Band bottom of a hexagonal array of dots and antidots with space group P6̄m2

A particle in the infinite continuum has H = −∇²/(4π²) + V. The cell is spanned by two unit vectors 120° apart and a perpendicular one of length 0.8. With centres in fractional coordinates, V = 0.6 in a ball of radius 0.11 centred at (1/3, 2/3, 1/2); V = −0.6 in balls of radius 0.23 centred at (0, 1/2, 0), (1/2, 0, 0) and (1/2, 1/2, 0); and V = 0 elsewhere. Bound its least energy E₀.

Bounds are rounded outwards (lower ones down, upper ones up), and each term in a sum's upper bound is rounded up. Percentage widths come from the printed numbers.

The balls fill f = (4π/3)×0.11³/(0.8×√3/2) ≈ 0.008047 and 3×(4π/3)×0.23³/(0.8×√3/2) ≈ 0.220685 of the cell. So ⟨V⟩ ≈ −0.127583, its variance is σ² ≈ 0.06607, and −0.6 ≤ E₀ ≤ −0.1275. Wave vectors are listed in the reciprocal basis, so exp(2πi G·r) is periodic for integers G = (h, j, l), and |G|² = (4/3)[h² + hj + j² + 1.171875l²]. The ground state is periodic, and every wave but the constant has kinetic energy t = |G|² ≥ 4/3. Temple's bound is ⟨V⟩ − σ²/(4/3 − 0.6 − ⟨V⟩) ≥ −0.2044. Capping all those t at 4/3 lowers H to 4/3 + V minus 4/3 times the projector on the constant. So E is a lower bound if 4/3 + V − E is positive, with harmonic mean at least 4/3. At E = −0.1885 that mean is 1/(0.008047/(4/3 + 0.7885) + 0.220685/(4/3 − 0.4115) + 0.771268/(4/3 + 0.1885)) ≈ 1.33335.

The Fourier coefficients are V(G) = Σ V f F S, where F = 3(sin x − x cos x)/x³ at x = 2π|G| × radius, and S is the mean of exp(−2πi G·r) over the centres. Let w sum |V(G)|² over a set of equivalent G, so that by Parseval the w total σ². Off the constant, H ≥ t − 0.6, so by the Schur complement any E below 11/15 with Σ w/(t − 0.6 − E) ≤ ⟨V⟩ − E is a lower bound. Try E = −0.1601, with F and w calculated from unrounded values:

G | count | t | x | F | S | w | w/(t − 0.4399) ≤
(1, 0, 0) | 6 | 4/3 | 0.80, 1.67 | 0.938, 0.748 | −0.5 − 0.866i, −0.333 | 0.005763 | 0.00646
(0, 0, 1) | 2 | 1.5625 | 0.86, 1.81 | 0.927, 0.710 | −1, 1 | 0.01937 | 0.01726
(1, 0, 1) | 12 | 139/48 | 1.18, 2.46 | 0.868, 0.512 | 0.5 + 0.866i, −0.333 | 0.007481 | 0.00305
(1, 1, 0) | 6 | 4 | 1.38, 2.89 | 0.822, 0.379 | 1, −0.333 | 0.00257 | 0.00073
(2, 0, 0) | 6 | 16/3 | 1.60, 3.34 | 0.767, 0.248 | −0.5 + 0.866i, 1 | 0.007310 | 0.00150
(1, 1, 1) | 12 | 5.5625 | 1.63, 3.41 | 0.758, 0.229 | −1, −0.333 | 0.000500 | 0.00010
(0, 0, 2) | 2 | 6.25 | 1.73, 3.61 | 0.732, 0.176 | 1, 1 | 0.000781 | 0.00014
(2, 0, 1) | 12 | 331/48 | 1.81, 3.79 | 0.707, 0.132 | 0.5 − 0.866i, 1 | 0.00309 | 0.00048

The remaining 0.0192, or 29% of σ², has t ≥ 91/12 and adds at most 0.00269. The total, 0.03241, is under ⟨V⟩ − E ≥ 0.03251, so E₀ ≥ −0.1601, which beats −0.1885.

Now keep all waves below t = Λ, and write [g] for a function's matrix in them. Schur's bound subtracts ([V²] − [V]²)/(Λ − 0.6 − E) from [V]. Capping the kinetic energy at Λ replaces [V] by [1/(Λ + V − E)]⁻¹ − Λ + E, since a positive g is at least [1/g]⁻¹. Either way, E is a lower bound if t plus that matrix has no eigenvalue below E.

waves | Λ | Ritz (upper) | Schur | capped | width/(⟨V⟩ − E₀) | time
1 | 4/3 | −0.127 | −0.199 | −0.189 | 251% | 5 ms
21 | 4 | −0.148 | −0.160 | −0.159 | 45% | 8 ms
47 | 6.90 | −0.1508 | −0.1552 | −0.1550 | 17% | 16 ms
149 | 14.1 | −0.1517 | −0.1533 | −0.1533 | 6.5% | 0.1 s
393 | 26.9 | −0.15217 | −0.15266 | −0.15266 | 2.0% | 0.6 s
977 | 148/3 | −0.15226 | −0.15246 | −0.15246 | 0.81% | 8.1 s

So −0.15246 ≤ E₀ ≤ −0.15226. The table's percentages take ⟨V⟩ − E₀ as 0.024677. From 149 waves on, the width falls about as Λ^−1.7. The Ritz state has kinetic energy 0.027, and 0.57% and 30% of its weight in the two sets of balls, which fill 0.80% and 22%.

Second-order perturbation theory has Σw/t ≈ 0.00432 + 0.01240 + 0.00258 + 0.00064 + 0.00137 + 0.00009 + 0.00012 + 0.00045, plus at most 0.00254. Its energy, in [−0.1521, −0.1495], is provably too high.

At other strengths:

V scaled by | ⟨V⟩ | capped, one wave | E₀ from 393 waves
−1 | 0.1276 | 0.0856 | [0.10690, 0.10725]
0.25 | −0.0319 | −0.0352 | [−0.03337, −0.03333]
1 | −0.1276 | −0.1885 | [−0.15266, −0.15217]
4 | −0.5103 | −1.5276 | [−0.9646, −0.9546]